Choosing operators to bound an observable: one Zn–H σ bond and one Zn–N σ bond of Zn(NH₃)H₂ with its Zn–H7 bond stretched to 1.85 Å

Zn(NH₃)H₂, trigonal planar at the metal, with its Zn–H7 bond stretched from 1.58 to 1.85 Å. Bond lengths in Å: Zn–N 2.03. We keep 4 electrons in 4 atom-centred combinations of RHF/def2-SVP orbitals, and freeze the other 38. They are 1 = sp(Zn→N), 2 = sp(N→Zn), 3 = sp(Zn→H7), 4 = s(H7).

Let a_p and b_p remove an up and a down electron from orbital p, and E_pq = a_p†a_q + b_p†b_q. Then H = Σ h_pq E_pq + ½ Σ (pq|rs) (E_pq E_rs − δ_qr E_ps) is defined by these rounded integrals, with h_pq = h_qp and (pq|rs) = (qp|rs) = (rs|pq). Any others are set to zero. That can drop small repulsion integrals, apart from their mean field, which we add to h. With that and the rounding, this H is only a model of the active space. Energies are in millihartree.
h11 = −895, h22 = −1656, h33 = −875, h44 = −1079, h12 = −231, h13 = −136, h14 = 16, h23 = −9, h24 = −6, h34 = −215
(11|11) = 364, (11|22) = 345, (11|33) = 303, (11|44) = 232, (22|22) = 790, (22|33) = 227, (22|44) = 171, (33|33) = 373, (33|44) = 347, (44|44) = 761
(12|12) = 13, (13|13) = 36, (14|14) = 3, (34|34) = 13
(11|12) = 21, (11|13) = 21, (11|14) = 3, (11|23) = −2, (11|34) = −6, (22|12) = −2, (22|13) = 26, (22|14) = 5, (22|23) = −9, (22|24) = 2, (22|34) = −10, (33|13) = 11, (33|14) = −4, (33|34) = 6, (44|12) = −3, (44|13) = −2, (44|14) = −5, (44|34) = −25
(12|13) = 4, (13|14) = −2, (13|23) = −4, (14|34) = −2

E₀ is the lowest energy of this finite-basis H for 4 electrons with total spin 0. ⟨H⟩ is linear in the moments γ_pq = ⟨E_pq⟩ and Γ(pq|rs) = ⟨E_pq E_rs⟩ − δ_qr γ_ps, the spin-free one- and two-electron reduced density matrices (RDMs). As H is real, we can take the state to be real, with γ_pq = γ_qp and Γ(pq|rs) = Γ(rs|pq) = Γ(qp|sr). Minimizing ⟨H⟩ over all values of the moments that meet a chosen set of necessary conditions is a semidefinite program, and gives a lower bound (the variational 2-RDM method, or bootstrap).

Our operators are the excitations E_pq, the triplet excitations M_pq = √6 b_p†a_q, the singlet pairs S_pq = b_q a_p + b_p a_q, the triplet pairs T_pq = √6 a_q a_p, the hole pairs S† and T†, and c_p = √2 a_p and c†. The square roots only clear fractions. Averaging a state over all directions of its spin leaves γ and Γ unchanged, so we always do so, for trial states too. Then γ and Γ determine the averages of our operators' products. Normal ordering gives
⟨M_pq†M_rs⟩ = 3δ_pr γ_qs − Γ(qp|rs) − 2Γ(qs|rp)
⟨S_pq†S_rs⟩ = Γ(pr|qs) + Γ(ps|qr)
For holes, add 2δ_pq w_rs + 2δ_rs w_pq − δ_ps w_rq − δ_rq w_ps to each Γ(pq|rs), where w = δ − γ.

The N-representability conditions that we impose are:
- Sum rules, two for the number of electrons and one for the total spin: Σ γ_pp = 4, Σ_r Γ(pq|rr) = 3γ_pq and Σ_r Γ(pr|rq) = 0.
- Box bounds: 0 ≤ γ_pp ≤ 2, 0 ≤ Γ(pp|qq) ≤ 4, and any other γ is within ±1 and Γ within ±2.
- ⟨A†A⟩ ≥ 0 for each single operator A above.
- The square O†O has ⟨O†O⟩ ≥ 0 for every real combination O of the operators in a chosen basis, so that their moment matrix ⟨A†B⟩ is positive semidefinite. It has a block for each type of operator, and the constant 1 counts as type E. Complete blocks give the P (S, T), Q (S†, T†) and G (E, M) conditions.

This H is small enough to diagonalize, so we do that first. To make a trial state, we take the main kets of the exact lowest state, and optimize and round their amplitudes. This trial state, which we don't normalize, gives an upper bound. In its kets, pq creates the singlet pair a_p†b_q† + a_q†b_p†, and pp creates a_p†b_p†.
ψ = 200|22 44⟩ + 193|22 34⟩ + 116|22 33⟩ + 82|12 44⟩ + 77|12 34⟩ + 46|12 33⟩ + 21|11 44⟩ + 21|14 22⟩ + 20|11 34⟩ + 13|23 44⟩ − 13|24 33⟩ + 11|11 33⟩ − 9|11 24⟩ + 8|13 22⟩ − 4|11 23⟩ + 3|13 44⟩ − 3|14 33⟩
Its energy is U ≈ −3921.653, and its correlation energy, counted from the determinant of its most occupied natural orbitals, is 16.2. The orbitals hold 0.26, 1.74, 0.79 and 1.21 electrons. By the gap we mean U minus the lower bound, and by a gain or loss a rise or fall of the lower bound. We also solve with complete blocks beforehand, and use that bound and E₀ to judge our progress and decide when to stop.

We want to bound X = γ14 in the lowest state with this number and spin. It is the bond order between orbitals 1 and 4, and is 0.059 in ψ. That lowest state has ⟨H⟩ ≤ U, so we add that to the conditions, and find the least and the greatest X that they allow. We start from 17 operators, and drop 1 that adds little to the energy's bound. That gives this basis:
Block E: all but E22

We first find the interval that complete blocks allow, so that we can stop if ours gets nearly as narrow. At each step we look for single operators or groups of up to three that would rule out the solution at either end, and shortlist them by cheap estimates that use ψ. We try each candidate by solving for both ends again, and keep the one that narrows the interval most per operator. Those that we show or work through are picked afterwards: the winner, the best for each end and for the energy, and a sample that favours the better ones. We give each with the lowest eigenvalue that its block would have at each end's solution, and with what it would gain for the energy's own lower bound. The ends are rounded outwards, and their rises and falls follow from the rounded ends. Choices are made before rounding, and ties or very near ties are broken arbitrarily. Gains, losses and computed bounds follow from the rounded gaps, so a very small gain or loss shows as zero. Moments, matrix entries, weights and other diagnostics are each rounded from unrounded values, so they can disagree in the last digits, or show as zero when small. Numbers are computed in floating point unless they are called proved. Proved bounds are also rounded outwards, and the proof rounds U up. By the minimizer we mean the optimal moments, taken near their analytic centre if they aren't unique.

Step 1. Now −0.174 ≤ X ≤ 0.274, and the gap is 23.75. We try 12 candidates, and show 6.
The solution with the least X has Γ(34|34) = 0.08 (0.36 in ψ; coefficient 13 in ⟨H⟩, counting every term with this moment). For A = S44†, B = S34† and C = S33†,
⟨A†A⟩ = 4 − 4γ44 + 2Γ(44|44) = 0.20
⟨A†B⟩ = −2γ34 + 2Γ(34|44) = −0.62, ⟨B†B⟩ = 2 − γ33 − γ44 + Γ(33|44) + Γ(34|43) = 1.32
⟨A†C⟩ = 2Γ(34|34) = 0.17, ⟨B†C⟩ = −2γ34 + 2Γ(33|34) = −1.22, ⟨C†C⟩ = 4 − 4γ33 + 2Γ(33|33) = 1.15
So O = A + 0.9B + 0.7C has ⟨O†O⟩ = −0.58, against 0.22 in ψ.
add | eigenvalue at the least X | at the greatest | rise of the least X | fall of the greatest | gain for the energy
M21, M33, M43 | −0.10 | −0.065 | 0.028 | 0.009 | 6.55
M33, M43 | −0.10 | −0.042 | 0.027 | 0.003 | 6.28
M34, M43, M44 | −0.37 | −0.30 | 0.084 | 0.064 | 14.17
S33, S34 | −0.078 | −0.068 | 0.029 | 0.020 | 5.51
S33, S34, S44 | −0.25 | −0.23 | 0.083 | 0.068 | 13.98
S33†, S34†, S44† | −0.25 | −0.23 | 0.090 | 0.096 | 16.05
We keep S33†, S34† and S44†.

Step 2. Now −0.084 ≤ X ≤ 0.178, and the gap is 7.70. We try 13 candidates, and show 7.
The solution with the greatest X has γ23 = −0.02 (0.04 in ψ; coefficient −18 in ⟨H⟩) and Γ(33|34) = 0.327 (0.346 in ψ; coefficient 12 in ⟨H⟩). For A = S34†, B = S33† and C = S23†,
⟨A†A⟩ = 2 − γ33 − γ44 + Γ(33|44) + Γ(34|43) = 1.155
⟨A†B⟩ = −2γ34 + 2Γ(33|34) = −1.2041, ⟨B†B⟩ = 4 − 4γ33 + 2Γ(33|33) = 1.333
⟨A†C⟩ = −γ24 + Γ(23|34) + Γ(24|33) = 0.071, ⟨B†C⟩ = −2γ23 + 2Γ(23|33) = 0.050, ⟨C†C⟩ = 2 − γ22 − γ33 + Γ(22|33) + Γ(23|32) = 0.170
So O = A + 0.9B − 0.7C has ⟨O†O⟩ = −0.012, against 0.024 in ψ.
add | at the least | at the greatest | rise | fall | energy
M11, M21, M24 | −0.038 | −0.035 | 0.017 | 0.019 | 1.80
M21, M22 | −0.036 | −0.011 | 0.014 | 0.002 | 1.32
S11, S12, S22 | −0.027 | −0.030 | 0.005 | 0.008 | 0.72
S11†, S12†, S22† | −0.041 | −0.033 | 0.044 | 0.043 | 4.38
S12† | −0.0031 | −0.0012 | 0.002 | 0.001 | 0.28
S14† | −0.0015 | −0.0076 | 0.001 | 0.002 | 0.20
S23† | −0.00074 | −0.0076 | 0.001 | 0.002 | 0.12
We keep S11†, S12† and S22†.

Step 3. Now −0.040 ≤ X ≤ 0.135, and the gap is 3.32. We try 11 candidates, and show 6.
The solution with the least X has Γ(11|12) = 0.046 (0.064 in ψ; coefficient 42 in ⟨H⟩) and γ11 = 0.280 (0.264 in ψ). For A = S12†, B = S11† and C = S13†,
⟨A†A⟩ = 2 − γ11 − γ22 + Γ(11|22) + Γ(12|21) = 0.534
⟨A†B⟩ = −2γ12 + 2Γ(11|12) = −1.250, ⟨B†B⟩ = 4 − 4γ11 + 2Γ(11|11) = 2.926
⟨A†C⟩ = −γ23 + Γ(11|23) + Γ(12|31) = −0.075, ⟨B†C⟩ = −2γ13 + 2Γ(11|13) = −0.06, ⟨C†C⟩ = 2 − γ11 − γ33 + Γ(11|33) + Γ(13|31) = 1.03
So O = A + 0.43B + 0.1C has ⟨O†O⟩ = −0.010, against 0.0028 in ψ.
add | at the least | at the greatest | rise | fall | energy
S13† | −0.0090 | −0.0038 | 0.008 | 0.001 | 0.29
S14†, S23†, S24† | −0.024 | −0.018 | 0.015 | 0.003 | 0.49
S24† | −0.0053 | −0.0036 | 0.003 | 0.000 | 0.10
T14, T34 | −0.016 | −0.0079 | 0.025 | 0.012 | 1.28
T12†, T13† | −0.015 | −0.0072 | 0.021 | 0.010 | 1.09
T12†, T23† | −0.016 | −0.0079 | 0.025 | 0.012 | 1.28
We keep T14 and T34.

Step 4. Now −0.0143 ≤ X ≤ 0.1223, and the gap is 2.037. We try 15 candidates, and show 7.
The solution with the least X has Γ(12|21) = 0.258 (0.233 in ψ; coefficient 13 in ⟨H⟩) and Γ(11|22) = 0.260 (0.254 in ψ). For A = M21 and B = M11,
⟨A†A⟩ = 3γ11 − 2Γ(11|22) − Γ(12|21) = 0.025
⟨A†B⟩ = −3Γ(11|12) = −0.174, ⟨B†B⟩ = 3γ11 − 3Γ(11|11) = 0.78
So O = A + 0.2B has ⟨O†O⟩ = −0.013, against 0.0040 in ψ.
add | at the least | at the greatest | rise | fall | energy
M11, M21 | −0.013 | −0.010 | 0.0069 | 0.0049 | 0.365
M11, M21, M24 | −0.013 | −0.012 | 0.0069 | 0.0063 | 0.384
M14, M34, M44 | −0.0083 | −0.013 | 0.0048 | 0.0084 | 0.439
M21, M22 | −0.010 | 0.0001 | 0.0058 | 0.0000 | 0.155
S11, S12 | −0.010 | −0.0034 | 0.0044 | 0.0006 | 0.187
S14† | −0.0013 | −0.0032 | 0.0016 | 0.0018 | 0.097
T12 | −0.00015 | −0.000023 | 0.0001 | 0.0001 | 0.000
We keep M11 and M21.

Step 5. Now −0.0074 ≤ X ≤ 0.1174, and the gap is 1.672. We try 28 candidates, and show 7.
The solution with the greatest X has γ44 = 1.202 (1.210 in ψ) and Γ(14|44) = 0.08 (0.04 in ψ; coefficient −10 in ⟨H⟩). For A = M34, B = M44 and C = M14,
⟨A†A⟩ = 3γ44 − 2Γ(33|44) − Γ(34|43) = 1.881
⟨A†B⟩ = −3Γ(34|44) = −1.784, ⟨B†B⟩ = 3γ44 − 3Γ(44|44) = 1.765
⟨A†C⟩ = −2Γ(13|44) − Γ(14|43) = −0.307, ⟨B†C⟩ = −3Γ(14|44) = −0.252, ⟨C†C⟩ = 3γ44 − 2Γ(11|44) − Γ(14|41) = 3.10
So O = A + B + 0.2C has ⟨O†O⟩ = −0.022, against 0.030 in ψ.
add | at the least | at the greatest | rise | fall | energy
M14, M34, M44 | −0.016 | −0.015 | 0.0070 | 0.0099 | 0.440
M31 | −0.0011 | −0.000045 | 0.0007 | 0.0000 | 0.011
M33 | −0.00030 | −0.000081 | 0.0002 | 0.0000 | 0.004
S13†, S14† | −0.015 | −0.0059 | 0.0054 | 0.0025 | 0.133
S13†, S23† | −0.014 | −0.0054 | 0.0028 | 0.0028 | 0.118
S14† | −0.0018 | −0.0035 | 0.0013 | 0.0019 | 0.084
T23 | −0.000038 | −0.00046 | 0.0001 | 0.0003 | 0.009
We keep M14, M34 and M44.

Step 6. Now −0.0004 ≤ X ≤ 0.1075, and the gap is 1.232. We try 24 candidates, and show 7.
The solution with the greatest X has Γ(14|34) = 0.043 (0.015 in ψ; coefficient −4 in ⟨H⟩) and γ13 = 0.13 (0.09 in ψ; coefficient −272 in ⟨H⟩). For A = S44†, B = S23†, C = S33† and D = S13†,
⟨A†A⟩ = 4 − 4γ44 + 2Γ(44|44) = 0.417
⟨A†B⟩ = 2Γ(24|34) = −0.059, ⟨B†B⟩ = 2 − γ22 − γ33 + Γ(22|33) + Γ(23|32) = 0.160
⟨A†C⟩ = 2Γ(34|34) = 0.707, ⟨B†C⟩ = −2γ23 + 2Γ(23|33) = 0.011, ⟨C†C⟩ = 4 − 4γ33 + 2Γ(33|33) = 1.277
⟨A†D⟩ = 2Γ(14|34) = 0.087, ⟨B†D⟩ = −γ12 + Γ(12|33) + Γ(13|32) = −0.408, ⟨C†D⟩ = −2γ13 + 2Γ(13|33) = −0.178, ⟨D†D⟩ = 2 − γ11 − γ33 + Γ(11|33) + Γ(13|31) = 1.049
So O = A − 0.8B − 0.6C − 0.5D has ⟨O†O⟩ = −0.022, against 0.011 in ψ.
add | at the least | at the greatest | rise | fall | energy
M41 | −0.0056 | −0.00087 | 0.0038 | 0.0005 | 0.116
S13† | −0.0012 | −0.0067 | 0.0004 | 0.0032 | 0.064
S13†, S14† | −0.018 | −0.0082 | 0.0117 | 0.0037 | 0.252
S13†, S14†, S23† | −0.020 | −0.013 | 0.0132 | 0.0055 | 0.324
S13†, S23† | −0.013 | −0.013 | 0.0026 | 0.0053 | 0.144
S13†, S23†, S24† | −0.016 | −0.015 | 0.0095 | 0.0055 | 0.277
S14† | −0.0023 | −0.0036 | 0.0013 | 0.0012 | 0.014
We keep S13† and S14†.

Step 7. Now 0.0113 ≤ X ≤ 0.1038, and the gap is 0.980. We try 24 candidates, and show 9.
The solution with the least X has Γ(12|21) = 0.244 (0.233 in ψ; coefficient 13 in ⟨H⟩). For A = M21, B = M11 and C = M42,
⟨A†A⟩ = 3γ11 − 2Γ(11|22) − Γ(12|21) = 0.04705
⟨A†B⟩ = −3Γ(11|12) = −0.1865, ⟨B†B⟩ = 3γ11 − 3Γ(11|11) = 0.7439
⟨A†C⟩ = −3Γ(12|42) = 0.046, ⟨B†C⟩ = −Γ(11|24) − 2Γ(12|41) = −0.024, ⟨C†C⟩ = 3γ22 − 2Γ(22|44) − Γ(24|42) = 2.04
So O = A + 0.25B − 0.02C has ⟨O†O⟩ = −0.00049, against 0.00073 in ψ.
add | at the least | at the greatest | rise | fall | energy
M22 | −0.00053 | −0.00022 | 0.0006 | 0.0002 | 0.013
M24 | −0.0057 | −0.0020 | 0.0003 | 0.0000 | 0.003
M31, M43 | −0.013 | −0.011 | 0.0023 | 0.0024 | 0.093
M41 | −0.00083 | −0.00054 | 0.0008 | 0.0004 | 0.024
M42 | −0.00070 | −0.00048 | 0.0008 | 0.0005 | 0.026
M43 | −0.0054 | −0.0050 | 0.0006 | 0.0013 | 0.036
S23† | −0.010 | −0.0062 | 0.0015 | 0.0018 | 0.072
S24† | −0.0035 | −0.0025 | 0.0007 | 0.0003 | 0.017
T13 | −0.000067 | −0.000045 | 0.0001 | 0.0000 | 0.002
We keep S23†, which puts a singlet pair into sp(N→Zn) and sp(Zn→H7).

Step 8. Now 0.0128 ≤ X ≤ 0.1020, and the gap is 0.908. We try 23 candidates, and show 8.
The solution with the least X has Γ(12|21) = 0.243 (0.233 in ψ; coefficient 13 in ⟨H⟩). For A = M21, B = M11 and C = M32,
⟨A†A⟩ = 3γ11 − 2Γ(11|22) − Γ(12|21) = 0.04758
⟨A†B⟩ = −3Γ(11|12) = −0.1877, ⟨B†B⟩ = 3γ11 − 3Γ(11|11) = 0.744
⟨A†C⟩ = −3Γ(12|32) = −0.040, ⟨B†C⟩ = −Γ(11|23) − 2Γ(12|31) = −0.056, ⟨C†C⟩ = 3γ22 − 2Γ(22|33) − Γ(23|32) = 3.14
So O = A + 0.25B + 0.02C has ⟨O†O⟩ = −0.00067, against 0.00082 in ψ.
add | at the least | at the greatest | rise | fall | energy
M22 | −0.00034 | −0.000074 | 0.0004 | 0.0001 | 0.007
M31 | −0.00088 | −0.00049 | 0.0011 | 0.0007 | 0.034
M31, M43 | −0.0054 | −0.0060 | 0.0016 | 0.0018 | 0.063
M32 | −0.00088 | −0.00055 | 0.0011 | 0.0008 | 0.036
M32, M43 | −0.0055 | −0.0046 | 0.0015 | 0.0018 | 0.064
S11, S12, S33 | −0.0060 | −0.0018 | 0.0022 | 0.0002 | 0.040
S11, S33, S34 | −0.0063 | −0.0020 | 0.0004 | 0.0001 | 0.007
T13 | −0.000041 | −0.000013 | 0.0001 | 0.0001 | 0.001
We keep M32, which moves an electron from sp(N→Zn) to sp(Zn→H7) and flips its spin.

Step 9. Now 0.0139 ≤ X ≤ 0.1012, and the gap is 0.872. We try 22 candidates, and show 5.
The solution with the greatest X has Γ(12|13) = 0.045 (0.032 in ψ; coefficient 8 in ⟨H⟩) and Γ(12|23) = −0.09 (−0.05 in ψ; coefficient 0 in ⟨H⟩). For A = S11, B = S12 and C = S23,
⟨A†A⟩ = 2Γ(11|11) = 0.0362
⟨A†B⟩ = 2Γ(11|12) = 0.1278, ⟨B†B⟩ = Γ(11|22) + Γ(12|21) = 0.489
⟨A†C⟩ = 2Γ(12|13) = 0.091, ⟨B†C⟩ = Γ(12|23) + Γ(13|22) = 0.114, ⟨C†C⟩ = Γ(22|33) + Γ(23|32) = 0.69
So O = A − 0.24B − 0.1C has ⟨O†O⟩ = −0.0028, against 0.0014 in ψ.
add | at the least | at the greatest | rise | fall | energy
M43 | −0.0050 | −0.0046 | 0.0004 | 0.0010 | 0.028
M12 | −0.0043 | −0.0017 | 0.0007 | 0.0007 | 0.030
M13 | −0.00038 | −0.0010 | 0.0003 | 0.0009 | 0.022
M13, M31, M33 | −0.0073 | −0.0061 | 0.0022 | 0.0022 | 0.083
S11, S12, S23 | −0.00038 | −0.0027 | 0.0001 | 0.0013 | 0.018
We keep M43, which moves an electron from sp(Zn→H7) to s(H7) and flips its spin.

Step 10. Now 0.0143 ≤ X ≤ 0.1002, and the gap is 0.844. We try 20 candidates, and show 9.
The solution with the least X has Γ(13|13) = −0.022 (0.003 in ψ; coefficient 36 in ⟨H⟩), Γ(11|11) = 0.0159 (0.0180 in ψ), Γ(11|12) = 0.0625, Γ(11|22) = 0.250, Γ(12|21) = 0.243, Γ(13|23) = 0.011 and Γ(33|33) = 0.21. For O = S11 − 0.3 S12 + 0.1 S33,
⟨O†O⟩ = 2Γ(11|11) + 0.09[Γ(11|22) + Γ(12|21)] + 0.02Γ(33|33) − 1.2Γ(11|12) + 0.4Γ(13|13) − 0.12Γ(13|23) = 0.0318 + 0.0444 + 0.0042 − 0.0750 − 0.0088 − 0.0013 = −0.0047, against 0.0079 in ψ.
add | at the least | at the greatest | rise | fall | energy
M12 | −0.0038 | −0.0020 | 0.0005 | 0.0006 | 0.022
M13, M31 | −0.0065 | −0.010 | 0.0010 | 0.0014 | 0.040
M13, M31, M33 | −0.0084 | −0.010 | 0.0028 | 0.0029 | 0.104
M22 | −0.0012 | −0.0011 | 0.0008 | 0.0009 | 0.036
M23 | −0.00040 | −0.00052 | 0.0002 | 0.0003 | 0.007
M24 | −0.0010 | −0.0017 | 0.0003 | 0.0001 | 0.003
S11, S12, S33 | −0.0054 | −0.0018 | 0.0019 | 0.0002 | 0.033
S24† | −0.0025 | −0.00072 | 0.0004 | 0.0001 | 0.006
T12, T13 | −0.00060 | −0.00044 | 0.0002 | 0.0001 | 0.002
We keep M13, M31 and M33.

Step 11. Now 0.0171 ≤ X ≤ 0.0973, and the gap is 0.740. We try 16 candidates, and show 7.
The solution with the least X has Γ(13|13) = −0.0196 (0.003 in ψ; coefficient 36 in ⟨H⟩), Γ(11|11) = 0.0162 (0.0180 in ψ), Γ(11|12) = 0.0627, Γ(11|22) = 0.250, Γ(12|21) = 0.242, Γ(13|23) = 0.009 and Γ(33|33) = 0.21. For O = S11 − 0.3 S12 + 0.1 S33,
⟨O†O⟩ = 2Γ(11|11) + 0.09[Γ(11|22) + Γ(12|21)] + 0.02Γ(33|33) − 1.2Γ(11|12) + 0.4Γ(13|13) − 0.12Γ(13|23) = 0.0324 + 0.0443 + 0.0042 − 0.0752 − 0.0078 − 0.0011 = −0.0032, against 0.0079 in ψ.
add | at the least | at the greatest | rise | fall | energy
M23, M41, M42 | −0.0080 | −0.0074 | 0.0021 | 0.0021 | 0.073
M41 | −0.0026 | −0.0018 | 0.0005 | 0.0003 | 0.014
M41, M42 | −0.0071 | −0.0062 | 0.0010 | 0.0013 | 0.041
S11, S12, S23 | −0.00039 | −0.0022 | 0.0002 | 0.0030 | 0.043
S11, S12, S33 | −0.0040 | −0.00073 | 0.0028 | 0.0001 | 0.037
T13 | −0.000004 | −0.000001 | 0.0000 | 0.0000 | 0.000
T24 | −0.000030 | −0.000022 | 0.0001 | 0.0001 | 0.003
We keep M23, M41 and M42.

We have added 24 operators. We stop here to keep the program small. A greedy search for the energy's bound, in which we allow larger groups, would have added M11, M12, M13, M14, M21, M34, M44, S11, S12, S13, S22, S33, S34, S11†, S12†, S13†, S14†, S22†, S23†, S33†, S34†, S44†, T14 and T34 instead.
basis | least X | greatest X | energy's gap
chosen for X | 0.019 | 0.096 | 0.667
chosen for the energy | 0.025 | 0.089 | 0.455
complete | 0.033 | 0.080 | 0.239

For a proof, we bound H + fX from below with our basis, where 1/|f| is about the multiplier of the energy condition at each end. The certificates, rounded to rational numbers and verified in exact arithmetic, prove that in every state with this number and spin:
⟨H⟩ + 35X ≥ −3920.98, so ⟨H⟩ ≤ −3921.65 gives X ≥ 0.019.
⟨H⟩ − 36X ≥ −3925.09, so ⟨H⟩ ≤ −3921.65 gives X ≤ 0.096.
So we have proved 0.019 ≤ X ≤ 0.096 in the lowest state of this H with this number and spin. The exact state from our earlier diagonalization has X ≈ 0.057.